Inner projections for two particles on a sphere around a magnetic monopole, with Lorentzian repulsion

Two charged particles on a sphere that is pierced evenly by six flux quanta have H = ½(π₁² + π₂²) + V, with V = 30/(1 + r²) along the chord r, for unit radius. The π are kinetic momenta, every Landau level is kept, and there is no Zeeman term. E is the lowest level with total angular momentum 0, whose states are spatially symmetric.

Bounds are rounded outwards (lower ones down, upper ones up). Gaps come from the printed numbers.

Write the state as f(r) times the free state in the lowest Landau level. On f, H = 3 + K + V, and means ⟨…⟩ have the weight r¹³ on [0, 2]. Here Krᵏ = ¼k(k + 14) rᵏ − k(k + 12) rᵏ⁻², so Kr² = −28 + 8r² and Kr³ = −45r + (51/4)r³. Its levels are 0, 8, 18, … ⟨Krᵏ⟩ = 0 and ⟨r⟩ = 28/15 give ⟨r²⟩ = 7/2, ⟨r³⟩ = 112/17, ⟨r⁴⟩ = 112/9, ⟨r⁵⟩ = 448/19, ⟨r⁶⟩ = 224/5, ⟨r⁷⟩ = 256/3 and ⟨r⁸⟩ = 1792/11.

Schwarz's inequality gives V ≥ |g⟩⟨g|/⟨g²/V⟩ for any g. Choosing g = (K − ε)f makes this weaker repulsion solvable: it lifts as many of K's levels above ε as the quadratic form G = ⟨fg⟩ + ⟨g²/V⟩ has negative directions. Try f = 1, with Kf = 0 and 1/V = (1 + r²)/30:
⟨(1 + r²)f²⟩ = ⟨1 + r²⟩ = 1 + 7/2 = 9/2.
So G = (3/20)ε² − ε, negative from 0 to 6.667. Hence E − 3 ≥ 6.666.

At ε = 6.677, one level must be lifted:
f = 1 + 0.81r² − 0.057r³
g = −29.357 + 2.565r + 1.07163r² − 0.346161r³
⟨fg⟩ ≈ ⟨−29.357 + 2.565r − 22.70754r² + 3.404838r³ + 0.7218153r⁴ − 0.34147332r⁵ + 0.019731177r⁶⟩ ≈ −79.79855
⟨g²/V⟩ ≈ ⟨28.727782 − 5.020047r + 26.849766r² − 4.159315r³ − 1.8989291r⁴ + 0.83600153r⁵ − 0.016919588r⁶ − 0.024730434r⁷ + 0.0039942479r⁸⟩ ≈ 79.79195.
G ≈ −0.00660 < 0, so E − 3 ≥ 6.677. Bazley's projection on 1, 2, 4 and 8 of K's eigenfunctions gives 6.666, 6.677520, 6.677547580 and 6.677547600.

Building f from the first n of 1, r², r³, …, with Rayleigh–Ritz in the same, encloses E − 3. Gaps are relative to V's shift of this level, about 6.68.
n | lower | upper | gap | time
2 | 6.677520 | 6.677570 | 0.00075% | 8 ms
3 | 6.67754750 | 6.67754765 | 2.2×10⁻⁶% | 9 ms
4 | 6.67754760072 | 6.67754760078 | 9.0×10⁻¹⁰% | 10 ms
So 9.67754760072 ≤ E ≤ 9.67754760078.